Three-spin clusters in a Heisenberg magnet on an open chain of six sites

Site i has spin sᵢ and spin vector Sᵢ (ħ = 1). Enclose the lowest eigenvalue E₀ of
  (a) H = 3S₁·S₂ + 2S₂·S₃ + 2S₃·S₄ + 2S₄·S₅ + 3S₅·S₆, with all spins 1/2
  (b) H = 4S₁·S₂ + 3S₂·S₃ + 2S₃·S₄ + 3S₄·S₅ + 4S₅·S₆, with all spins 1/2
  (c) H = S₁·S₂ + S₂·S₃ + 2S₃·S₄ + 2S₄·S₅ + 2S₅·S₆, with all spins 1/2

Bounds are rounded outwards (lower ones down, upper ones up). Percentages come from the rounded numbers as printed.

(a) Giving each term its own lowest eigenvalue, E₀ ≥ −9. On the doublets of three spins ½, the swaps 2Sᵢ·Sⱼ + ½ act as reflections in mirrors 60° apart. So a cluster with couplings u, v, w has the levels −(u + v + w)/4 ± R/2, with R² = u² + v² + w² − uv − uw − vw, and a quartet at (u + v + w)/4. Split H into these parts:
  3S₁·S₂ + (3/2)S₂·S₃ has R² = 9 + 9/4 − 9/2 = 27/4, minimum −9/8 − 3√3/4
  (1/2)S₂·S₃ + S₃·S₄ has R² = 1/4 + 1 − 1/2 = 3/4, minimum −3/8 − √3/4
  S₃·S₄ + (1/2)S₄·S₅ has R² = 1 + 1/4 − 1/2 = 3/4, minimum −3/8 − √3/4
  (3/2)S₄·S₅ + 3S₅·S₆ has R² = 9/4 + 9 − 9/2 = 27/4, minimum −9/8 − 3√3/4
The shared terms add up: 3/2 + 1/2 = 2 for S₂·S₃; 1 + 1 = 2 for S₃·S₄; 1/2 + 3/2 = 2 for S₄·S₅. So E₀ ≥ −3 − 2√3 ≥ −6.4642.

For an upper bound, take 3a − b − c, where a = (1,2)(3,4)(5,6), b = (1,2)(3,6)(4,5), c = (1,4)(2,3)(5,6) are products of singlets (↑↓ − ↓↑)/√2. Between two of them, Sᵢ·Sⱼ is −3/4 or 3/4 times the overlap if their bonds link i to j in an odd or even number of steps, and otherwise 0. So
  ⟨a|H|a⟩ = (3/4)(−3 − 2 − 3) = −6
  ⟨a|b⟩ = −1/2, ⟨a|H|b⟩ = (−3/8)(−3 − 2 − 2 − 3) = 15/4
  ⟨a|c⟩ = −1/2, ⟨a|H|c⟩ = (−3/8)(−3 − 2 − 2 − 3) = 15/4
  ⟨b|H|b⟩ = (3/4)(−3 − 2) = −15/4
  ⟨b|c⟩ = 1/4, ⟨b|H|c⟩ = (3/16)(−3 − 2 − 2 − 2 − 3) = −9/4
  ⟨c|H|c⟩ = (3/4)(−2 − 3) = −15/4
and ⟨H⟩ = [9·(−6) − 6·(15/4) − 6·(15/4) − 15/4 + 2·(−9/4) − 15/4]/[9 − 6·(−1/2) − 6·(−1/2) + 1 + 2·(1/4) + 1] = −222/35 ≤ −6.3428.

Hence −6.4642 ≤ E₀ ≤ −6.3428, a gap of 1.9% of the trial energy's depth below the spectrum's mean (at 0). Numerically (uncertified) E₀ ≈ −6.3661, so the lower bound has 81% of the slack.

(b) Term by term, E₀ ≥ −12. Split H into these parts:
  4S₁·S₂ + 2S₂·S₃ has R² = 16 + 4 − 8 = 12, minimum −3/2 − √3
  S₂·S₃ + (3/2)S₃·S₄ has R² = 1 + 9/4 − 3/2 = 7/4, minimum −5/8 − √7/4
  (1/2)S₃·S₄ + (1/3)S₄·S₅ has R² = 1/4 + 1/9 − 1/6 = 7/36, minimum −5/24 − √7/12
  (8/3)S₄·S₅ + 4S₅·S₆ has R² = 64/9 + 16 − 32/3 = 112/9, minimum −5/3 − 2√7/3
Here 2 + 1 = 3 for S₂·S₃; 3/2 + 1/2 = 2 for S₃·S₄; 1/3 + 8/3 = 3 for S₄·S₅. So E₀ ≥ −4 − √3 − √7 ≥ −8.3779.

For an upper bound, take 2a − b − c, where a = (1,2)(3,4)(5,6), b = (1,2)(3,6)(4,5), c = (1,4)(2,3)(5,6). So
  ⟨a|H|a⟩ = (3/4)(−4 − 2 − 4) = −15/2
  ⟨a|b⟩ = −1/2, ⟨a|H|b⟩ = (−3/8)(−4 − 2 − 3 − 4) = 39/8
  ⟨a|c⟩ = −1/2, ⟨a|H|c⟩ = (−3/8)(−4 − 3 − 2 − 4) = 39/8
  ⟨b|H|b⟩ = (3/4)(−4 − 3) = −21/4
  ⟨b|c⟩ = 1/4, ⟨b|H|c⟩ = (3/16)(−4 − 3 − 2 − 3 − 4) = −3
  ⟨c|H|c⟩ = (3/4)(−3 − 4) = −21/4
and ⟨H⟩ = [4·(−15/2) − 4·(39/8) − 4·(39/8) − 21/4 + 2·(−3) − 21/4]/[4 − 4·(−1/2) − 4·(−1/2) + 1 + 2·(1/4) + 1] = −57/7 ≤ −8.1428.

Hence −8.3779 ≤ E₀ ≤ −8.1428, a gap of 2.9% of the trial energy's depth below the spectrum's mean (at 0). Numerically E₀ ≈ −8.2137, so the lower bound has 70% of the slack.

(c) Term by term, E₀ ≥ −6. Split H into these parts:
  S₁·S₂ + (1/2)S₂·S₃ has R² = 1 + 1/4 − 1/2 = 3/4, minimum −3/8 − √3/4
  (1/2)S₂·S₃ + S₃·S₄ has R² = 1/4 + 1 − 1/2 = 3/4, minimum −3/8 − √3/4
  S₃·S₄ + (2/3)S₄·S₅ has R² = 1 + 4/9 − 2/3 = 7/9, minimum −5/12 − √7/6
  (4/3)S₄·S₅ + 2S₅·S₆ has R² = 16/9 + 4 − 8/3 = 28/9, minimum −5/6 − √7/3
Here 1/2 + 1/2 = 1 for S₂·S₃; 1 + 1 = 2 for S₃·S₄; 2/3 + 4/3 = 2 for S₄·S₅. So E₀ ≥ −2 − √3/2 − √7/2 ≥ −4.1890.

For an upper bound, take 5a − 2b − c, where a = (1,2)(3,4)(5,6), b = (1,2)(3,6)(4,5), c = (1,4)(2,3)(5,6). So
  ⟨a|H|a⟩ = (3/4)(−1 − 2 − 2) = −15/4
  ⟨a|b⟩ = −1/2, ⟨a|H|b⟩ = (−3/8)(−1 − 2 − 2 − 2) = 21/8
  ⟨a|c⟩ = −1/2, ⟨a|H|c⟩ = (−3/8)(−1 − 1 − 2 − 2) = 9/4
  ⟨b|H|b⟩ = (3/4)(−1 − 2) = −9/4
  ⟨b|c⟩ = 1/4, ⟨b|H|c⟩ = (3/16)(−1 − 1 − 2 − 2 − 2) = −3/2
  ⟨c|H|c⟩ = (3/4)(−1 − 2) = −9/4
and ⟨H⟩ = [25·(−15/4) − 20·(21/8) − 10·(9/4) + 4·(−9/4) + 4·(−3/2) − 9/4]/[25 − 20·(−1/2) − 10·(−1/2) + 4 + 4·(1/4) + 1] = −93/23 ≤ −4.0434.

Hence −4.1890 ≤ E₀ ≤ −4.0434, a gap of 3.6% of the trial energy's depth below the spectrum's mean (at 0). Numerically E₀ ≈ −4.0658, so the lower bound has 85% of the slack.